CH₃ torsion in 2-acetylfuran: the A–E splitting

The CH₃ group of 2-acetylfuran (SMILES CC(=O)c1ccco1), with the dihedral O–C–C–O near 180°, turns about its C–C bond. In cm⁻¹, on 2π-periodic functions,

H = −5.3 d²/dφ² + V, V = 278(1 − cos 3φ)/2 − 13(1 − cos 6φ)/2.

V was fitted to MP2/def2-TZVP energies along a relaxed scan, and F = 5.3 comes from the reduced moment of inertia; the rounded numbers define H.

H mixes the waves exp(imφ) only within a class of m modulo 3. Let E_A and E_E be the lowest levels for m ≡ 0 and m ≡ 1, and bound δ = E_E − E_A. All claims are about this model, not about experiment.

Bounds, including derived ones, are rounded outwards (lower ones down, upper ones up). Widths, ratios and the difference of two Ritz values come from the printed numbers.

With c = cos 3φ, V = 126 − 139c + 13c² ≥ 0. The positive function exp(bc) has local energy Hψ/ψ = V + 47.7(bc − b²(1 − c²)). At b = 1 that is 78.3 − 91.3c + 60.7c², least at c = 0.752, so by Barta's inequality both levels are at least 43.96.

In plane waves the diagonal is 5.3m² + 132.5, and m is coupled to m ± 3 by −69.5 and to m ± 6 by 3.25. For E_E keep the 3 waves m = −2, 1, 4, whose diagonal entries are 153.7, 137.8, 217.3. The lowest eigenvector of this block is about (0.551, 0.769, 0.325), and gives E_E ≤ 58.6.

Since V ≥ 0 and E_E ≤ 58.6, on the omitted waves H − E_E is at least the diagonal matrix 5.3m² − 58.6, which is 73.9 at m = −5, 201.1 at m = 7, 280.6 at m = −8 and 471.4 at m = 10, and larger beyond. Eliminating them (a Schur complement) therefore takes at most Σₘ H_am H_mb/(5.3m² − 58.6) from the block, as a matrix in a and b. The corners lose 69.5²/73.9 + 3.25²/280.6 = 65.400 at m = −2 and 69.5²/201.1 + 3.25²/471.4 = 24.042 at m = 4; the off-diagonal entries beside them lose −3.06 and −1.12, and the diagonal loses 0.195 at m = 1. With 32.5 subtracted from its diagonal, the lowered block has the positive pivots 55.80, 25.99, 0.45. So E_E ≥ 32.5.

Keeping more waves of least |m| in each class gives:

waves | E_A | E_E | δ | width/final δ | time
1 | ≤ 132.5 | ≤ 137.9 | no bound | – | 1 ms
3 | [43.6, 56.5] | [32.5, 58.6] | [−24, 15] | 700 | 6 ms
5 | [50.35, 50.55] | [50.31, 50.77] | [−0.24, 0.42] | 12 | 20 ms
7 | [50.40530, 50.40596] | [50.4609, 50.4637] | [0.0549, 0.0584] | 0.062 | 30 ms
9 | [50.40541334, 50.40541336] | [50.4614183, 50.4614196] | [0.0560049, 0.0560063] | 2.5×10⁻⁵ | 50 ms

With 1 wave the omitted floor, 47.7 at |m| = 3, is not above the rounded upper bound 132.5, so E_A has no Schur bound. Barta's bound misses E_A by 6.4, or 110 times δ, and the Schur bound overtakes it with 5 waves. The two levels' brackets separate with 7 waves. The difference of two Ritz values is no bound: with 5 waves it is 0.22. For 2-acetylfuran the splitting is 1.6789 to 1.6791 GHz, 0.0106 of the free rotor's value 5.3 cm⁻¹.

Changing one thing at a time:

change | waves | E_A | δ | lower end/0.0560049
CD₃ (F = 2.69) | 13 | [36.314, 36.315] | [0.001102, 0.001103] | 0.0197
CT₃ (F = 1.82) | 15 | [29.991, 29.992] | [5.925×10⁻⁵, 5.926×10⁻⁵] | 0.00106
cos 6φ term dropped | 11 | [54.376, 54.377] | [0.0494769, 0.0494771] | 0.883
coefficient 278 lowered to 240 | 9 | [46.079, 46.080] | [0.09841, 0.09842] | 1.76
coefficient 278 raised to 320 | 11 | [54.823, 54.824] | [0.03103, 0.03104] | 0.554

Without the term in cos 6φ H is Mathieu's operator with q = 278/47.7 ≈ 5.82809. The deep-well formula 286.2·√(2/π)·q^(3/4)·exp(−4√q) gives 0.05482, which is 1.11 times the certified 0.0494769.

Gaps and ratios use the printed bounds unless stated. Intermediate decimals and uncertified values are each rounded from full precision. The final splitting is the row with 9 waves.